The best order of 5 unequal screened charges in a linear harmonic trap

5 classical particles move on the x axis: 1 of kind A (charge q = 2, trap energy x²), 1 of kind B (charge q = 3, trap energy 1.5x²), 2 of kind C (charge q = 4, trap energy 2x²) and 1 of kind D (charge q = 6, trap energy 3x²). A pair at distance r adds qq′ exp(−r)/r. Find the order in the ground state, and enclose its energy E₀.

Bounds, including the cost of other orders, are rounded outwards (lower ones down, upper ones up), and the closest rival's energy down and its slack up. Percentages come from the printed bounds.

Clusters first. Write each trap energy as kx²/2. The k total 19, so Lagrange's identity bounds the trap energy below by Σ_pairs kk′r²/38, and each pair can be minimized alone.
pair | number | energy | best r | minimum
AB | 1 | (3/19)r² + 6 exp(−r)/r | 1.983 | 1.0374
AC | 2 | (4/19)r² + 8 exp(−r)/r | 1.983 | 1.3832
AD | 1 | (6/19)r² + 12 exp(−r)/r | 1.983 | 2.0748
BC | 2 | (6/19)r² + 12 exp(−r)/r | 1.983 | 2.0748
BD | 1 | (9/19)r² + 18 exp(−r)/r | 1.983 | 3.1122
CC | 1 | (8/19)r² + 16 exp(−r)/r | 1.983 | 2.7664
CD | 2 | (12/19)r² + 24 exp(−r)/r | 1.983 | 4.1496
So E₀ ≥ 24.20. The sum of a triple's three such pair energies has the minimum (certified as below) ACB 5.537 (×2), ADB 7.373 (×1), ACC 6.855 (×1), ADC 9.082 (×2), BCC 8.793 (×1), BDC 11.457 (×2), CDC 13.788 (×1). Each pair lies in 3 triples, and dividing the total by 3 gives E₀ ≥ 29.65. The 5 clusters of 4, divided by 3, give 34.65.

In a fixed order each pair energy is convex in x′ − x, so it lies above its tangent at trial positions, a constant force qq′ e⁻ʳ(1 + r)/r². The particles then decouple. With G the net force on one from the others, minimizing kx²/2 − Gx gives E ≥ E_trial − Σ (kx − G)²/(2k) for that whole order. Take ACDCB at −2.54, −1.41, −0.13, 1.14, 2.31. For each later particle, a row gives the distance, the pair energy and the force on that particle.
A₁ | 1.13, 2.287, 4.311 | 2.41, 0.447, 0.633 | 3.68, 0.055, 0.07 | 4.85, 0.01, 0.012
C₂ | 1.28, 5.213, 9.286 | 2.55, 0.49, 0.682 | 3.72, 0.078, 0.099
D₃ | 1.27, 5.307, 9.486 | 2.44, 0.643, 0.907
C₄ | 1.17, 3.183, 5.904
particle | G | kx | slack
A₁ | −5.026 | −5.08 | 0.00073
C₂ | −5.756 | −5.64 | 0.0017
D₃ | −0.474 | −0.78 | 0.0078
C₄ | 4.334 | 4.56 | 0.0064
B₅ | 6.922 | 6.93 | 1.1×10⁻⁵
The rows' pair energies sum to 2.799 + 5.781 + 5.95 + 3.183, and the trap adds 21.082. The minimum for ACDCB is therefore in [38.778, 38.796].

trial for ACDCB | lower | upper | gap/E₀
equal spacing 1.2 from −2.5, matched to the equilibrium | 37.1 | 39.0 | 4.9%
equilibrium rounded to 0.1 | 38.02 | 38.86 | 2.2%
equilibrium rounded to 0.01 | 38.778 | 38.796 | 0.046%
equilibrium rounded to 0.001 | 38.79354 | 38.79381 | 0.00070%
Measured from the final upper bound, the cluster bounds leave 38%, 24% and 11%.

The closest rival, ACCDB, taken at −2.57, −1.45, −0.33, 0.91, 2.25, has the unbalanced forces 0.03, −0.08, 0.086, 0.02, −0.005, so it can't go below its energy less its slack, 39.105 − 0.002 = 39.103. Certifying all 30 orders (up to reflection) at their equilibria, in interval arithmetic, took 0.03 s. The table has the lowest 14 and the highest two.
rank | order | spacings | E, at least
1 | ACDCB | 1.13, 1.28, 1.26, 1.17 | 38.79378
2 | ACCDB | 1.12, 1.12, 1.24, 1.34 | 39.104
3 | ABDCC | 1.02, 1.21, 1.25, 1.22 | 39.197
4 | ADCCB | 1.29, 1.25, 1.10, 1.16 | 39.312
5 | ACDBC | 1.12, 1.28, 1.16, 1.11 | 39.316
6 | ABCDC | 1.01, 1.05, 1.24, 1.38 | 39.361
7 | ACBDC | 1.11, 1.02, 1.13, 1.38 | 39.608
8 | BADCC | 0.94, 1.07, 1.24, 1.21 | 39.656
9 | BCDAC | 1.17, 1.26, 1.05, 0.99 | 39.721
10 | BACDC | 0.93, 0.92, 1.23, 1.38 | 39.85
11 | ADCBC | 1.29, 1.24, 1.00, 1.10 | 39.87
12 | ADBCC | 1.29, 1.14, 0.99, 1.20 | 39.97
13 | BDCAC | 1.34, 1.23, 0.90, 0.98 | 40.10
14 | BCADC | 1.16, 0.89, 1.01, 1.38 | 40.15
29 | CBACD | 1.09, 0.79, 0.86, 1.28 | 41.96
30 | CCABD | 1.19, 0.86, 0.78, 1.17 | 42.05
The first equilibrium's energy is at most 38.79379. So 38.79378 ≤ E₀ ≤ 38.79379, and the ground state is ACDCB. Any inequivalent order costs at least 0.31 more, about 0.80% of E₀.